Temple and Lehmann bounds for a Coulomb potential with an exponential core in the s wave

In the continuum in three dimensions, H = −½∇² + V(r) in atomic units, with V(r) = −1/r + 2e^(−2r). Bound the lowest level E with ℓ = 0, using N-term polynomials in r times r e^(−0.7r) or in r² times r e^(−0.125r²) as reduced radial functions. Errors are relative to the binding energy.

Bounds are rounded outwards (lower ones down, upper ones up), and Temple's parameter ρ is rounded down. Errors and the gap come from the printed numbers.

Temple's bound, E ≥ ⟨H⟩ − σ²/(ρ − ⟨H⟩) with σ² = ⟨H²⟩ − ⟨H⟩², follows from (H − E)(H − ρ) ≥ 0. It needs a ρ above ⟨H⟩ and no higher than the rest of this sector's spectrum. Interval arithmetic shows V ≥ −1/r. That Coulomb potential, a constant plus ½[−b/r] with b = 2, adds ½[−b²/(2n + 2)²] to that constant for n nodes. It therefore has its second level at ½[−(2/4)²] ≈ −0.1250, so take ρ = −0.125. For reference, node counting gives −0.3176698 < E < −0.3176697. The tables give the N-term Ritz upper bound, that state's variance and Temple bound, and Lehmann's lower bound. Brackets give errors from the middle of the node count's interval.

For u = r e^(−0.7r), Hu/u = −0.3/r − 0.245 + 2e^(−2r). ⟨1/r⟩ = 0.7 and ⟨e^(−2r)⟩ = 343/4913 ≈ 0.0698148, so ⟨H⟩ ≈ −0.315370. The square is 0.09/r² + 0.147/r + 0.060025 − 1.2e^(−2r)/r − 0.98e^(−2r) + 4e^(−4r), so ⟨H²⟩ ≈ 0.0882000 + 0.1029000 + 0.0600250 − 0.1424221 − 0.0684185 + 0.0697048 ≈ 0.1099892 and σ² ≈ 0.010531. Temple subtracts 0.010531/0.19037 ≈ 0.05532.
With u normalized and ru added, the matrices of 1, H and H² are S ≈ [[1, 2.14286], [2.14286, 6.12245]], H ≈ [[−0.31537, −0.701797], [−0.701797, −1.49791]] and G ≈ [[0.109989, 0.240573], [0.240573, 0.794465]]. From the unrounded entries, Ritz's equation is λ² + 0.275085λ − 0.0131465 ≈ 0. Lehmann's bound, the best Temple bound in the span, is the root below ρ of det(G − ρH − λ(H − ρS)), here λ² − 0.709333λ − 0.399037 ≈ 0.
N | Ritz | its σ² | its Temple bound | Lehmann
1 | −0.3153 (0.75%) | 0.0105 | −0.371 (17%) | −0.371 (17%)
2 | −0.3166 (0.34%) | 0.01044 | −0.372 (17%) | −0.370 (16%)
3 | −0.31725 (0.13%) | 0.0144 | −0.393 (24%) | −0.342 (7.7%)
4 | −0.31725 (0.13%) | 0.0139 | −0.390 (23%) | −0.339 (6.7%)
6 | −0.31749 (0.057%) | 0.00634 | −0.351 (10%) | −0.3246 (2.2%)
8 | −0.317627 (0.013%) | 0.00191 | −0.3276 (3.1%) | −0.3194 (0.54%)
At N = 8 (50 ms), the Ritz state's innermost 1% of probability carries 92% of σ², and its outermost 1% carries under 1%. The node count's ρ = −0.102 would take Lehmann's bound to −0.31859 (0.29%).

For u = r e^(−0.125r²), Hu/u = −1/r + 0.375 − 0.03125r² + 2e^(−2r). ⟨1/r⟩ = 1/√π ≈ 0.564190, ⟨r²⟩ = 6 and ⟨e^(−2r)⟩ ≈ 0.0418028, so ⟨H⟩ ≈ −0.293084. The square is 1/r² − 0.75/r + 0.140625 + 0.0625r − 0.0234375r² + 0.0009765625r⁴ − 4e^(−2r)/r + 1.5e^(−2r) − 0.125r²e^(−2r) + 4e^(−4r), so ⟨H²⟩ ≈ 0.500000 − 0.423142 + 0.140625 + 0.141047 − 0.140625 + 0.058594 − 0.213593 + 0.062704 − 0.008161 + 0.029862 ≈ 0.147311 and σ² ≈ 0.061413. Temple subtracts 0.061413/0.16808 ≈ 0.3654.
Adding r²u gives S ≈ [[1, 6], [6, 60]], H ≈ [[−0.293084, −1.75118], [−1.75118, −9.37749]] and G ≈ [[0.147311, 0.600806], [0.600806, 4.40946]]. From the unrounded entries, Ritz's equation is λ² + 0.247849λ − 0.0132600 ≈ 0. Lehmann's is λ² + 0.0186270λ − 0.309313 ≈ 0.
N | Ritz | its σ² | its Temple bound | Lehmann
1 | −0.293 (7.8%) | 0.0614 | −0.659 (107%) | −0.659 (107%)
2 | −0.293 (7.8%) | 0.0619 | −0.662 (108%) | −0.566 (78%)
3 | −0.306 (3.7%) | 0.06478 | −0.664 (109%) | −0.508 (60%)
4 | −0.3069 (3.4%) | 0.0680 | −0.681 (114%) | −0.478 (50%)
6 | −0.3103 (2.3%) | 0.0721 | −0.700 (120%) | −0.444 (40%)
8 | −0.3119 (1.8%) | 0.07445 | −0.711 (124%) | −0.427 (34%)
At N = 8 (1.7 s), the Ritz state's innermost 1% of probability carries 91% of σ², and its outermost 1% carries under 1%.

With ρ = −0.125, the tables give at best −0.3194 ≤ E ≤ −0.317627, a gap of 0.56%.